Ternary alloy on the simple cubic lattice: how to share the energy among clusters

The infinite simple cubic lattice consists of the integer points (x, y, z), with metric R² = x² + y² + z². Each site holds an atom X, Y or Z. An X or Y has the energy −μ, and a pair of them has V, labelled by its symmetry class and species. Z has no energy.

class | R² | example | pairs per site
1 | 1 | (0,0,0) to (1,0,0) | 3
3 | 3 | (0,0,0) to (1,1,1) | 4

Bound the ground-state energy per site, E₀, for (V₁_XX, V₁_YY, V₁_XY, V₃_XX, V₃_YY, V₃_XY, μ_X, μ_Y) = (−5, 4, 2, 5, 4, −5, 11, 3), (4, 2, 1, 1, −1, 1, 12, 10) and (6, −1, 6, −2, 4, −2, 17, 16).

With θ and P the fractions of sites and of ordered pairs that hold those species, the energy per site is E = 3V₁_XX P₁_XX + 3V₁_YY P₁_YY + 6V₁_XY P₁_XY + 4V₃_XX P₃_XX + 4V₃_YY P₃_YY + 8V₃_XY P₃_XY − μ_X θ_X − μ_Y θ_Y. If a cluster's energy ε averages to E over its symmetry images, then E₀ ≥ min ε. Equal shares divide each coefficient by the number of such terms in the cluster. Optimized shares, from a linear program, move weight between terms that are congruent under the lattice's symmetries. Consistent marginals also allow differences of congruent products that are not in H, which average to zero too. Every bound is checked exactly on all states. The clusters need not be nested, and a site's letter also stands for its value.

sites | cluster | terms in θ_X, θ_Y, P₁_XX, P₁_YY, P₁_XY, P₃_XX, P₃_YY, P₃_XY | states up to symmetry
4 | a (0,0,0), b (1,1,0), c (0,0,1), d (1,1,1) | 4, 4, 2, 2, 4, 2, 2, 4 | 27
6 | a (0,0,0), b (0,1,0), c (1,1,0), d (0,0,1), e (1,0,1), f (1,1,1) | 6, 6, 6, 6, 12, 3, 3, 6 | 92
8 | a (0,0,0), b (1,0,0), c (0,1,0), d (1,1,0), e (0,0,1), f (1,0,1), g (0,1,1), k (1,1,1) | 8, 8, 12, 12, 24, 4, 4, 8 | 267

The 4-site cluster can be checked by hand. The table below lists its states up to symmetry, with their sums of the terms in θ_X, θ_Y, P₁_XX, P₁_YY, P₁_XY, P₃_XX, P₃_YY, P₃_XY, and their energies.
For (−5, 4, 2, 5, 4, −5, 11, 3), equal shares for (θ_X, θ_Y, P₁_XX, P₁_YY, P₁_XY, P₃_XX, P₃_YY, P₃_XY) are (−11/4, −3/4, −15/2, 6, 3, 10, 8, −10), which gives ε₁ ≥ −57/2.
For (4, 2, 1, 1, −1, 1, 12, 10), equal shares are (−3, −5/2, 6, 3, 3/2, 2, −2, 2), which gives ε₂ ≥ −17/2.
For (6, −1, 6, −2, 4, −2, 17, 16), equal shares are (−17/4, −4, 9, −3/2, 9, −4, 8, −4), which gives ε₃ ≥ −71/4.

abcd | sums of its terms | 4ε₁ | 2ε₂ | 4ε₃
ZZZZ | 0, 0, 0, 0, 0, 0, 0, 0 | 0 | 0 | 0
ZZZX | 1, 0, 0, 0, 0, 0, 0, 0 | −11 | −6 | −17
ZZZY | 0, 1, 0, 0, 0, 0, 0, 0 | −3 | −5 | −16
ZZXX | 2, 0, 0, 0, 0, 0, 0, 0 | −22 | −12 | −34
ZZXY | 1, 1, 0, 0, 0, 0, 0, 0 | −14 | −11 | −33
ZZYY | 0, 2, 0, 0, 0, 0, 0, 0 | −6 | −10 | −32
ZXZX | 2, 0, 1, 0, 0, 0, 0, 0 | −52 | 0 | 2
ZXZY | 1, 1, 0, 0, 1, 0, 0, 0 | −2 | −8 | 3
ZXXZ | 2, 0, 0, 0, 0, 1, 0, 0 | 18 | −8 | −50
ZXXX | 3, 0, 1, 0, 0, 1, 0, 0 | −23 | −2 | −31
ZXXY | 2, 1, 0, 0, 1, 1, 0, 0 | 27 | −10 | −30
ZXYZ | 1, 1, 0, 0, 0, 0, 0, 1 | −54 | −7 | −49
ZXYX | 2, 1, 1, 0, 0, 0, 0, 1 | −95 | −1 | −30
ZXYY | 1, 2, 0, 0, 1, 0, 0, 1 | −45 | −9 | −29
ZYZY | 0, 2, 0, 1, 0, 0, 0, 0 | 18 | −4 | −38
ZYXX | 2, 1, 0, 0, 1, 0, 0, 1 | −53 | −10 | −30
ZYXY | 1, 2, 0, 1, 0, 0, 0, 1 | −33 | −6 | −71
ZYYZ | 0, 2, 0, 0, 0, 0, 1, 0 | 26 | −14 | 0
ZYYX | 1, 2, 0, 0, 1, 0, 1, 0 | 27 | −17 | 19
ZYYY | 0, 3, 0, 1, 0, 0, 1, 0 | 47 | −13 | −22
XXXX | 4, 0, 2, 0, 0, 2, 0, 0 | −24 | 8 | −28
XXXY | 3, 1, 1, 0, 1, 1, 0, 1 | −54 | 0 | −27
XXYY | 2, 2, 0, 0, 2, 0, 0, 2 | −84 | −8 | −26
XYXY | 2, 2, 1, 1, 0, 0, 0, 2 | −114 | 4 | −68
XYYX | 2, 2, 0, 0, 2, 1, 1, 0 | 68 | −16 | 22
XYYY | 1, 3, 0, 1, 1, 0, 1, 1 | 8 | −12 | −19
YYYY | 0, 4, 0, 2, 0, 0, 2, 0 | 100 | −16 | −12

For (−5, 4, 2, 5, 4, −5, 11, 3), take species Y where z ≡ 0 mod 2; otherwise species X (2-site cell). Its moments (θ_X, θ_Y, P₁_XX, P₁_YY, P₁_XY, P₃_XX, P₃_YY, P₃_XY) are (1/2, 1/2, 1/3, 1/3, 1/6, 0, 0, 1/2), so E₀ ≤ −26. The table gives a lowest state of each cluster under equal shares, and its lower bounds. Gaps, in brackets, are relative to the ordering energy (a uniformly random configuration’s energy minus this one’s), −37/9 + 26 = 197/9. Optimized shares and consistent marginals gain nothing on these clusters.

sites | lowest state | equal
4 | XYXY | −57/2 (11%)
6 | XXXYYY | −26
8 | XXXXYYYY | −26

So E₀ = −26.

For (4, 2, 1, 1, −1, 1, 12, 10), take species X at (0,0,0); species Z at (1,1,1); otherwise species Y, with periods (2,0,0), (0,2,0), (0,0,2) (8-site cell). Its moments are (1/8, 3/4, 0, 1/2, 1/8, 0, 3/4, 0), so E₀ ≤ −33/4. Gaps, in brackets, are relative to the ordering energy, −34/9 + 33/4 = 161/36. Optimized shares and consistent marginals gain nothing on these clusters.

sites | lowest state | equal
4 | ZYYX | −17/2 (5.6%)
6 | ZYYYYX | −25/3 (1.9%)
8 | ZYYYYYYX | −33/4

So E₀ = −33/4.

For (6, −1, 6, −2, 4, −2, 17, 16), take species X where 2x + 2y + z ≡ 0 mod 4; species Z for 2; otherwise species Y (4-site cell). Its moments are (1/4, 1/2, 0, 1/3, 1/12, 0, 0, 1/4), so E₀ ≤ −57/4. Gaps, in brackets, are relative to the ordering energy, −56/9 + 57/4 = 289/36. Optimized shares and consistent marginals gain nothing on these clusters.

sites | lowest state | equal
4 | ZYXY | −71/4 (44%)
6 | ZXZYYY | −29/2 (3.1%)
8 | ZXXZYYYY | −57/4

So E₀ = −57/4.

The linear programs for the two largest clusters took 0.05 s on 6 sites and 0.09 s on 8 sites.